A one-dimensional cluster A₂B₂ with contact forces

The real line holds two bosons A of mass 4 and two bosons B of mass 3. H = Σpᵢ²/2mᵢ + Σgᵢⱼδ(xᵢ − xⱼ) over six pairs (ħ = 1), where g(AA) = −2, g(AB) = −1 and g(BB) = −1. Is A₂B₂ stable, and where is the bottom E of its spectrum?

Decimal bounds, including those on the margin of stability, are rounded outwards (lower ones down, upper ones up). Percentages come from the printed bounds.

A pair of reduced mass μ has the cusp exp(−κ|x|), with κ = −μg: κ(AA) = 2 × 2 = 4, κ(AB) = 1 × 12/7 = 12/7 and κ(BB) = 1 × 3/2 = 3/2. So A₂ is bound at −½ × 4 × 2 = −4, AB is bound at −½ × 12/7 × 1 = −6/7 and B₂ is bound at −½ × 3/2 × 1 = −3/4.

Hall–Post: the internal kinetic energy is the sum of the pairs' relative ones with weights (mᵢ + mⱼ)/14, and each weight divides that pair's energy. That gives E ≥ −4/(4/7) − 4 × (6/7)/(1/2) − (3/4)/(3/7) = −437/28 ≥ −15.6072.

Barta: E is at least the least Hψ/ψ of any positive ψ. The product ψ of the six cusps cancels every δ, and decays in each gap at the rate a = Σκ of the pairs spanning it. With vᵢ = −∂ᵢ ln ψ/mᵢ, the four orderings up to reflection have
ordering | a | v | Hψ/ψ = −Σ½mv² | probability
AABB | 52/7, 48/7, 69/14 | −13/7, 1/7, 9/14, 23/14 | −338/49 − 2/49 − 243/392 − 1587/392 = −325/28 | 0.3844
ABAB | 52/7, 125/14, 69/14 | −13/7, −1/2, 1, 23/14 | −338/49 − 3/8 − 2 − 1587/392 = −373/28 | 0.2952
ABBA | 52/7, 125/14, 52/7 | −13/7, −1/2, 1/2, 13/7 | −338/49 − 3/8 − 3/8 − 338/49 = −2851/196 | 0.0979
BAAB | 69/14, 125/14, 69/14 | −23/14, −1, 1, 23/14 | −1587/392 − 2 − 2 − 1587/392 = −2371/196 | 0.2225
The least value, in ABBA, proves E ≥ −2851/196 ≥ −14.5460. The probabilities go as 1/Πa, halved for ABBA and BAAB with no separate mirror image, and averaging with their unrounded values gives E ≤ −12.5099.

The v need not be a gradient. Squaring ∂ᵢ + mᵢvᵢ proves E ≥ −max Σ½mv² whenever the separation speeds of two neighbours, before and after their exchange, add up to at least −2g: 4 for AA, 2 for AB and 2 for BB. The optimum rounds to this, with v reversed and negated in mirror images.
ordering | v | Σ½mv²
AABB | −1.91, 0.09, 0.72, 1.72 | 12.5276
ABAB | −1.79, −0.48, 0.89, 1.67 | 12.52135
ABBA | −1.72, −0.5, 0.5, 1.72 | 12.5836
BAAB | −1.69, −1, 1, 1.69 | 12.5683
In AABB, for instance, AA has 2 × 2 = 4, AB has 0.63 + 1.37 = 2 with ABAB and BB has 2 × 1 = 2. Hence E ≥ −12.5836.

For an upper bound, let the rate in a gap depend freely on the two groups that it separates: a = 7.4 for A–AB₂, 5 for B–A₂B, 7.1 for A₂–B₂ and 8.8 for AB–AB.
ordering | probability | v | Σ½mv² | contacts Σga
AABB | 0.3736 | −1.85, 0.075, 0.7, 5/3 | 11.76 | −14.8 − 7.1 − 5 = −26.9
ABAB | 0.3015 | −1.85, −7/15, 0.95, 5/3 | 13.14 | −7.4 − 8.8 − 5 = −21.2
ABBA | 0.1018 | −1.85, −7/15, 7/15, 1.85 | 14.34 | −7.4 − 8.8 − 7.4 = −23.6
BAAB | 0.2231 | −5/3, −0.95, 0.95, 5/3 | 11.94 | −5 − 17.6 − 5 = −27.6
The unrounded entries give E ≤ −12.5215, and sums of 3, 8 and 24 such functions, with identical particles told apart and then symmetrized, give −12.5256, −12.5303 and −12.5307 (0.64 s).

Against E ≤ −12.5307, relative gaps are 25% for Hall–Post, 16% for Barta and 0.081% for the unrounded v, whose bound is −12.5408 (8 ms). Uncertified, the optimum's multipliers (and the trial state) give probability 0.362 (0.368) to AABB, 0.308 (0.303) to ABAB and 0.218 (0.221) to BAAB, the trial state's three likeliest orderings, while ⟨δ⟩ is 4.74 (4.72) for AA, 3.20 (3.20) for AB and 2.81 (2.81) for BB.

The same bound on the fragments gives thresholds of at least −7.0510 for B + A₂B, −19/4 for A₂ + B₂, at least −3.2853 for A + AB₂ and −12/7 for AB + AB. So A₂B₂ is stable, by at least 5.4797, or about 44% of |E|.